Closed-form bounds for a C₁₄H₁₄ non-Kekulé diradical with one hexagon in the Hubbard model

The molecule is C₁₄H₁₄, with the SMILES [CH2]C(=CC=C)C([CH2])=Cc1ccccc1. Its 14 carbons, numbered in that order, have one π orbital each, and the 14 bonds are 1–2–3–4–5, 6–7, 8–9–…–14, 2–6, 6–8 and 9–14. The Hamiltonian is H = −t Σ hᵢⱼ + U Σ nᵢ↑nᵢ↓, where hᵢⱼ = Σσ (c†ᵢσ cⱼσ + h.c.) hops along a bond. Here t = 1 and U = 2.4, so energies are in units of t.

We bracket E₀, the lowest energy of this finite lattice model with 14 π electrons, from the bond graph and its spectrum. Working figures are rounded, while bounds come from interval arithmetic.

Bounds are rounded outwards (lower ones down, upper ones up), and working figures to the nearest. Gaps and percentages come from the printed bounds, and a percentage after “at least” is rounded down.

The graph is bipartite, with the seven atoms 1, 3, 5, 6, 9, 11 and 13 on one sublattice and seven on the other, so by Lieb's theorem the ground state has spin 0. Its adjacency matrix A has two zero eigenvalues, and the others are ±x, where y = x² solves y⁶ − 14y⁵ + 74y⁴ − 187y³ + 238y² − 145y + 33 = 0. So x = 2.2268, 1.9841, 1.4786, 1.1585, 1 and 0.7590. Dropping the repulsion gives E₀ ≥ −2Σx ≥ −17.215.

Langer and Mattis's bound splits H − 8.4 by spin, into two copies of Tσ + 0.6Σsᵢ(nᵢσ − ½), where Tσ is one spin's hopping and sᵢ = 2nᵢ,−σ − 1 = ±1 is conserved. With s the diagonal matrix of those signs, each is at least −½tr√(A² + 0.36 − 0.6(As + sA)). Changing sign on one sublattice reverses only the last term, so by concavity it can be dropped:
E₀ ≥ 8.4 − tr√(A² + 0.36) ≈ 8.4 − 2(2.3062 + 2.0728 + 1.5957 + 1.3047 + 1.1662 + 0.9675) − 2×0.6 = −11.6262, and the certified bound is E₀ ≥ −11.627.

Counting closed walks avoids the eigenvalues. From tr A² = 28, Jensen's inequality gives E₀ ≥ 8.4 − 14√(2 + 0.36) ≥ −13.108. The graph has 14 bonds, 17 two-bond paths, 19 three-bond paths, three three-armed stars and one 6-cycle, so tr A⁴ = 2×14 + 4×17 = 96 and tr A⁶ = 2×14 + 12×17 + 6×19 + 12×3 + 12×1 = 394. The Gauss rule with these moments of y = x² has nodes at the roots of 140y² − 707y + 454, 0.755 and 4.295, with weights 9.076 and 4.924. It can only overestimate √(y + 0.36), whose fourth derivative is negative, so E₀ ≥ −11.808, which recovers 88% of the 1.481 that Jensen lost.

For upper bounds, let the two spins fill the negative levels of −A with opposite staggered potentials ±Δ. At Δ = 0.6, with ω = √(x² + Δ²), each eigenvalue ±x contributes −x²/ω to the hopping energy and Δ/ω to the total staggered moment.

x | eigenvalues | ω | x²/ω | Δ/ω
2.2268 | 2 | 2.3062 | 2.1501 | 0.2602
1.9841 | 2 | 2.0728 | 1.8992 | 0.2895
1.4786 | 2 | 1.5957 | 1.3701 | 0.3760
1.1585 | 2 | 1.3047 | 1.0287 | 0.4599
1.0000 | 2 | 1.1662 | 0.8575 | 0.5145
0.7590 | 2 | 0.9675 | 0.5954 | 0.6202
0.0000 | 2 | 0.6000 | 0.0000 | 1.0000

The hopping energy is −15.8020, and the moment per atom is m = 0.50290. Each atom's double occupancy is (1 − mᵢ²)/4, and uneven moments only lower the total, so this spin-density wave's repulsion is at most 8.4(1 − m²) ≈ 6.2756, and E₀ ≤ −9.526. A self-consistent unrestricted determinant reaches −9.654, with |n↑ − n↓| = 0.73 (7), 0.72 (1), 0.68 (5), 0.59 (8), 0.55 (3), 0.45 (4), 0.39 (2), 0.38 (6), 0.37 (10, 14), 0.34 (12), 0.31 (11, 13) and 0.27 (9) on the atoms in brackets.

A product of singlets puts the six-electron ground state on the hexagon {9, 10, 11, 12, 13, 14} (at most −4.9928) and the two-electron one on 2–3, 4–5 and 6–8 (1.2 − √5.44 = −1.1324 each), and leaves one electron on each of atoms 1 and 7. The other five bonds average to zero, so E₀ ≤ −8.389.

With the unrestricted determinant, −11.627 ≤ E₀ ≤ −9.654, a gap of 20% of that state's binding energy from separate atoms. A matrix-product state of bond dimension 200 reaches −10.713, so at least 53% of that gap is on the upper side. The ground state is also a trial state at any other U′, with energy E₀ + (U′ − 2.4)D, where D = Σ⟨nᵢ↑nᵢ↓⟩. Langer and Mattis's bound is −15.790 at U′ = 0.5 and −8.205 at U′ = 5, so (−8.205 + 10.713)/2.6 ≤ D ≤ (−10.713 + 15.790)/1.9. The mean double occupancy D/14 therefore lies between 0.068 and 0.191.